Which solvable potential comes closest to a cored Dehnen halo?

In the continuum in three dimensions, H = −½∇² + V(r) (ħ = 1, unit mass), with V(r) = −3(1 + 2r)/(1 + r)². With n radial nodes, bound the levels (n = 0, ℓ = 0), (n = 0, ℓ = 1), (n = 1, ℓ = 1) and (n = 2, ℓ = 0) by pointwise comparison with solvable potentials. Errors, in brackets, are relative to the binding energy.

Bounds are rounded outwards (lower ones down, upper ones up). Errors and the gap come from the printed numbers.

Let U be V plus the centrifugal term. If U − W ≥ c everywhere, min–max puts each level above c plus W's level, and U − W ≤ c puts it below. Each c is proved in interval arithmetic, for rounded parameters. Only some of the forms tried are listed. On each side the last is the best, leaving aside any that barely improves on a simpler one. Errors are measured from the middle of the node count's interval.

For n = 0, ℓ = 0, U = −3(1 + 2r)/(1 + r)², and a validated node count gives −1.5664 < E < −1.5663.
- The Coulomb form, W = ½[s(s − 1)/r² − b/r], has the level ½[−b²/(2n + 2s)²]. With s = 1 and b = 1.78: W = −0.89/r and U − W ≥ −1.369, tightest at r ≈ 1.1. Adding ½[−(1.78/2)²] ≈ −0.396 gives E ≥ −1.77 (13%).
- The Pöschl–Teller form, W = ½[α²s(s − 1)/sinh²(αr) − α²b(b + 1) sech²(αr)], has the level ½[−α²(b − s − 2n)²] if b > s + 2n. With α = 0.62, s = 0.94 and b = 2.28: W = −0.01084008/sinh²(0.62r) − 1.43734848 sech²(0.62r) and U − W ≥ −1.2527, tightest at r ≈ 0.53 and 1.9. Adding ½[−(0.62·1.34)²] ≈ −0.3451 gives E ≥ −1.598 (2.0%).
- From below, the search found no gain from moving s away from 1 in the Coulomb form.
- The oscillator form, W = ½[s(s − 1)/r² + b²r²], has the level ½[b(4n + 2s + 1)]. With s = 1 and b = 0.583: W = 0.1699445r² and U − W ≤ −2.298, tightest at r ≈ 1.6. Adding ½[0.583·3] ≈ 0.875 gives E ≤ −1.42 (9.3%).
- Pöschl–Teller, with α = 0.33, s = 1 and b = 6.2: W = −2.430648 sech²(0.33r) and U − W ≤ 0.0005, tightest at r ≈ 1.5 and ∞. Adding ½[−(0.33·5.2)²] ≈ −1.4723 gives E ≤ −1.471 (6.1%).
- The trigonometric Rosen–Morse form, W = ½[s(s − 1)α²/sin²(αr) − bα cot(αr)], has the level ½[−b²/(2n + 2s)² + α²(n + s)²] inside a wall at π/α. With α = 0.59, s = 1.41 and b = 2.41: W = 0.100618305/sin²(0.59r) − 0.71095 cot(0.59r) and U − W ≤ −1.4908, tightest at r ≈ 0.63 and 2.1. Adding ½[0.8319² − (2.41/2.82)²] ≈ −0.01915 gives E ≤ −1.509 (3.7%).
- From above, the search found no gain from moving s away from 1 in the oscillator form.
The gap is 5.7%. This is how far the two best curves lie from U:
r | 0.38 | 0.81 | 1.5 | 2.3 | 3.4
probability inside r | 2% | 15% | 52% | 84% | 98%
Pöschl–Teller, below | 0.032 | 0.021 | 0.012 | 0.009 | 0.127
trigonometric Rosen–Morse, above | 0.200 | 0.011 | 0.015 | 0.003 | 0.171

For n = 0, ℓ = 1, U = −3(1 + 2r)/(1 + r)² + 1/r², and a validated node count gives −1.08446 < E < −1.08445.
- Coulomb, with s = 2 and b = 3.79: W = 1/r² − 1.895/r and U − W ≥ −0.7211, tightest at r ≈ 2.1. Adding ½[−(3.79/4)²] ≈ −0.4489 gives E ≥ −1.170 (7.9%).
- Pöschl–Teller, with α = 0.38, s = 1.76 and b = 3.68: W = 0.09657472/sinh²(0.38r) − 1.24345728 sech²(0.38r) and U − W ≥ −0.8324, tightest at r ≈ 1.3 and 3.2. Adding ½[−(0.38·1.92)²] ≈ −0.2662 gives E ≥ −1.099 (1.3%).
- Pöschl–Teller, with α = 0.23, s = 2 and b = 8.19: W = 0.0529/sinh²(0.23r) − 1.990788345 sech²(0.23r) and U − W ≤ 0.0017, tightest at r ≈ 2.5 and ∞. Adding ½[−(0.23·6.19)²] ≈ −1.0135 gives E ≤ −1.011 (6.8%).
- Kratzer, with s = 3.43 and b = 9.84: W = 4.16745/r² − 4.92/r and U − W ≤ 0.0016, tightest at r ≈ 2.0 and ∞. Adding ½[−(9.84/6.86)²] ≈ −1.0288 gives E ≤ −1.027 (5.3%).
- Trigonometric Rosen–Morse, with α = 0.26, s = 2.57 and b = 5.09: W = 0.13637962/sin²(0.26r) − 0.6617 cot(0.26r) and U − W ≤ −0.80757, tightest at r ≈ 1.3 and 3.3. Adding ½[0.6682² − (5.09/5.14)²] ≈ −0.26707 gives E ≤ −1.0746 (0.91%).

For n = 1, ℓ = 1, U = −3(1 + 2r)/(1 + r)² + 1/r², and a validated node count gives −0.6908 < E < −0.6907.
- Coulomb, with s = 2 and b = 5.46: W = 1/r² − 2.73/r and U − W ≥ −0.4059, tightest at r ≈ 3.3. Adding ½[−(5.46/6)²] ≈ −0.4141 gives E ≥ −0.820 (19%).
- Pöschl–Teller, with α = 0.28, s = 1.68 and b = 5.35: W = 0.04478208/sinh²(0.28r) − 1.331722 sech²(0.28r) and U − W ≥ −0.6043, tightest at r ≈ 1.3 and 5.5. Adding ½[−(0.28·1.67)²] ≈ −0.1093 gives E ≥ −0.714 (3.4%).
- Pöschl–Teller, with α = 0.14, s = 2 and b = 11.6: W = 0.0196/sinh²(0.14r) − 1.432368 sech²(0.14r) and U − W ≤ 0.0013, tightest at r ≈ 4.6 and ∞. Adding ½[−(0.14·7.6)²] ≈ −0.5660 gives E ≤ −0.564 (18%).
- Kratzer, with s = 3.74 and b = 10.6: W = 5.1238/r² − 5.3/r and U − W ≤ 0, tightest at r ≈ 2.9 and ∞. Adding ½[−(10.6/9.48)²] ≈ −0.6251 gives E ≤ −0.625 (9.5%).
- Trigonometric Rosen–Morse, with α = 0.15, s = 2.77 and b = 6.43: W = 0.055157625/sin²(0.15r) − 0.48225 cot(0.15r) and U − W ≤ −0.4752, tightest at r ≈ 1.4 and 5.9. Adding ½[0.5655² − (6.43/7.54)²] ≈ −0.2037 gives E ≤ −0.678 (1.8%).

For n = 2, ℓ = 0, U = −3(1 + 2r)/(1 + r)², and a validated node count gives −0.5980 < E < −0.5979.
- Coulomb, with s = 1 and b = 5.43: W = −2.715/r and U − W ≥ −0.4104, tightest at r ≈ 3.3. Adding ½[−(5.43/6)²] ≈ −0.4095 gives E ≥ −0.820 (37%).
- Pöschl–Teller, with α = 0.3, s = 0.85 and b = 5.95: W = −0.0057375/sinh²(0.3r) − 1.8608625 sech²(0.3r) and U − W ≥ −0.603, tightest at r ≈ 0.57 and 6.2. Adding ½[−(0.3·1.1)²] ≈ −0.0545 gives E ≥ −0.658 (10%).
- Pöschl–Teller, with α = 0.11, s = 1 and b = 13.6: W = −1.201288 sech²(0.11r) and U − W ≤ 0.0038, tightest at r ≈ 6.1 and ∞. Adding ½[−(0.11·8.6)²] ≈ −0.4475 gives E ≤ −0.443 (26%).
- Kratzer, with s = 3.45 and b = 10.7: W = 4.22625/r² − 5.35/r and U − W ≤ 0.0013, tightest at r ≈ 3.0 and ∞. Adding ½[−(10.7/10.9)²] ≈ −0.4818 gives E ≤ −0.480 (20%).
- Trigonometric Rosen–Morse, with α = 0.15, s = 2.01 and b = 5.6: W = 0.022838625/sin²(0.15r) − 0.42 cot(0.15r) and U − W ≤ −0.4917, tightest at r ≈ 0.96 and 7.5. Adding ½[0.6015² − (5.6/8.02)²] ≈ −0.0629 gives E ≤ −0.554 (7.4%).

By these comparisons, the step from (n = 1, ℓ = 1) up to (n = 2, ℓ = 0) is between 0.02 and 0.16, which proves their order.